A spin glass with local fields on the kagome lattice, repeating every 12 sites

The infinite kagome lattice consists of the integer points (x, y) with x and y not both even, with metric R² = x² + xy + y². Spins σ = ±1 have H = −Σ J σσ′ − Σ η σ, with bonds on the pairs at R² = 1. The couplings have periods (4,0) and (0,4). A cell's sites are a (1,0), b (3,0), c (0,1), d (1,1), e (2,1), f (3,1), g (1,2), h (3,2), i (0,3), j (1,3), k (2,3), l (3,3). Two letters name a bond, which may cross into the next cell. Unless listed, J = 1 and η = 0.

Sample 1: J = −1 on ak; η = −2 on j; η = 2 on d.
Sample 2: J = −1 on aj, be, de, dg, jk; η = −1 on d, l; η = 1 on g, j; η = −2 on k; η = 2 on c.
Sample 3: J = −1 on aj, ak, bl, dg, hk, kl; η = −1 on h; η = 1 on d, f, l; η = −2 on g; η = 2 on b, c.
Sample 4: J = −1 on bl, fh, hk, kl; η = 1 on h; η = −2 on c; η = 2 on b.

Bound each sample's ground-state energy per cell, E₀, over all configurations of the infinite lattice.

Per cell, E = −S + 2W, where S is the sum of the strengths |J| and |η|, and W is that sum over the broken (positive) terms. A loop with a negative product of J, or a path [a…b] with a negative product of J and its two end fields, must break one of these terms. If such loops and paths are weighted so that those through each term add to at most its strength, their total weight is at most W. Those tried here repeat no letter, paths have at most 6 terms, and loops must close in the infinite lattice.

Sample 1 has S = 28. Its shortest candidate has 3 terms (ajk), and the best weights give W ≥ 1. Breaking aj in every cell would pay for it, but gives [dgj] no break. Allowing up to 4, 5 terms (3, 6 candidates) gives 2, 3.
The certificate puts weight 1 on ajk, [dgij], [degj]. So E₀ ≥ −28 + 2·3 = −22.
Setting σ = +1 on the whole cell breaks ak, j (a single letter is a field), so W = 3 and E₀ = −22. The shortest loops and paths proved 33% of W. A ground state can break terms with spare strength only at zero density, and here these are ac, ad, be, bf, bi, bl, cd, cf, ch, ef, fh, hk, hl, il, kl.

Sample 2 has S = 32. Its shortest candidates have 3 terms ([cd], bef), and the best weights give W ≥ 2. Breaking be, cd in every cell would pay for these, but gives [cad] no break. Allowing up to 4, 5 terms (10, 33 candidates) gives 4, 5.
The certificate puts weight 1 on bef, [cd], [cak], [gibl], [jilk]. So E₀ ≥ −32 + 2·5 = −22.
Setting σ = +1 only on e, g, j breaks ef, gi, ij, c, so W = 5 and E₀ = −22. The shortest loops and paths proved 40% of W. Strength is spare on ad, aj, cf, ch, de, dg, eg, fh, gj, hk, hl, jk.

Sample 3 has S = 34. Its shortest candidates have 3 terms ([bl], [ch], [fh], [hl], bil, deg), and the best weights give W ≥ 3. Breaking bl, de, h in every cell would pay for these, but gives [beg] no break. Allowing up to 4, 5 terms (17, 43 candidates) gives 4, 5.
The certificate puts weight 1 on deg, [fh], [big], [blhc], [gjil]. So E₀ ≥ −34 + 2·5 = −24.
Setting σ = −1 only on g, i, j, k breaks bi, bl, eg, il, h, so W = 5 and E₀ = −24. The shortest loops and paths proved 60% of W. Strength is spare on ac, ad, aj, ak, be, bf, cd, cf, ef, hk, jk, kl, c, d.

Sample 4 has S = 29. Its shortest candidates have 3 terms ([ch], bil, cfh), and the best weights give W ≥ 2. Breaking bi, ch in every cell would pay for these, but gives [bfh] no break. Allowing up to 4, 5 terms (6, 10 candidates) gives 3, 4.
The certificate puts weight 1 on bil, [bedc]; 1/2 on cfh, [ch], [bfh], [bfc]. So E₀ ≥ −29 + 2·4 = −21.
Setting σ = +1 only on h, l breaks ch, il, b, so W = 4 and E₀ = −21. The shortest loops and paths proved 50% of W. Strength is spare on ac, ad, aj, ak, dg, ef, eg, gi, gj, hk, hl, ij, jk, kl.

All this took 0.1 s.